Proving the ground-state spin of a dimer of σ-, π- and δ-bonded ions with 12 electrons as Hund's coupling varies

The cluster has eight orbitals and 12 electrons, with model parameters in eV:
- ion A: orbitals σ, π, π′ and δ at ε = 0; U = 5, J = 0.8
- ion B: orbitals σ, π, π′ and δ at ε = −2; U = 5, J = 0.8
Each atom has Σ εᵢnᵢ + U Σ nᵢ↑nᵢ↓, plus Kanamori's (U − 5J/2)nᵢnⱼ − 2J Sᵢ·Sⱼ + J(c†ᵢ↑c†ᵢ↓cⱼ↓cⱼ↑ + h.c.) for each pair of its orbitals. The hopping −t Σσ (c†ᵢσ cⱼσ + h.c.) has t = 1.6 for A(σ)–B(σ); t = 0.8 for A(π)–B(π) and A(π′)–B(π′); t = 0.2 for A(δ)–B(δ).

Let H(λ) be this Hamiltonian with J multiplied by λ. E(S) is the finite model's lowest energy with 12 electrons and total spin S. Which spin is lowest at each point of 0.6 ≤ λ ≤ 1.2?

Lower bounds are rounded down, intervals where the spin is proved are rounded inwards, and those that contain a crossing outwards. Percentages come from the printed intervals.

Values on a grid prove nothing in between, but each E is a minimum of functions linear in λ, and so is concave. It therefore lies above the chord through any two lower bounds, between their points, and below the straight line ⟨H(λ)⟩ of any one trial state, whose slope is that state's energy of the J terms per unit λ. The lower bounds below come from verified Cholesky factorizations (the numbers of multiplets are 378 for S = 1 and 70 for S = 2; 0.4 s in all), and the lines from the lowest state at each point, rounded upwards.

λ | E(1) ≥ | line above E(1) | E(2) ≥ | line above E(2) | other spins ≥
0.6 | 104.0421 | 135.583 − 52.568λ | 104.3296 | 136.526 − 53.6604λ | 104.2496
0.875 | 89.5468 | 135.8012 − 52.862λ | 89.5469 | 136.675 − 53.8605λ | 89.8475
0.9 | 88.2248 | 135.8278 − 52.892λ | 88.2001 | 136.6942 − 53.8821λ | 88.5361
1.2 | 72.2970 | 136.273 − 53.3132λ | 71.9893 | 137.0509 − 54.2178λ | 72.7811

The lines above E(2) from λ = 0.9 and 1.2 meet at λ ≈ 1.062556, at a height of 79.4415. The nearest rival chord, under E(1), is at 79.5943 there and clears both ends too, so S = 2 on that whole interval. The points were chosen one at a time, each near the middle of a long stretch that was still open. Using every interval's chords and the lines from its two ends, they decide this much:

point added | proved | share of the range left open
0.6 and 1.2 | S = 1 on (0.6, 0.815); S = 2 on (0.966, 1.2) | 25%
0.9 | S = 1 on (0.6, 0.871); S = 2 on (0.879, 1.2) | 1.3%
0.875 | S = 1 on (0.6, 0.87494); S = 2 on (0.87527, 1.2) | 0.055%

The triplet and the quintet cross somewhere in 0.87494 ≤ λ ≤ 0.87527. At λ = 0.875 their lines' slopes are −52.862 and −53.8605, so raising λ favours the quintet.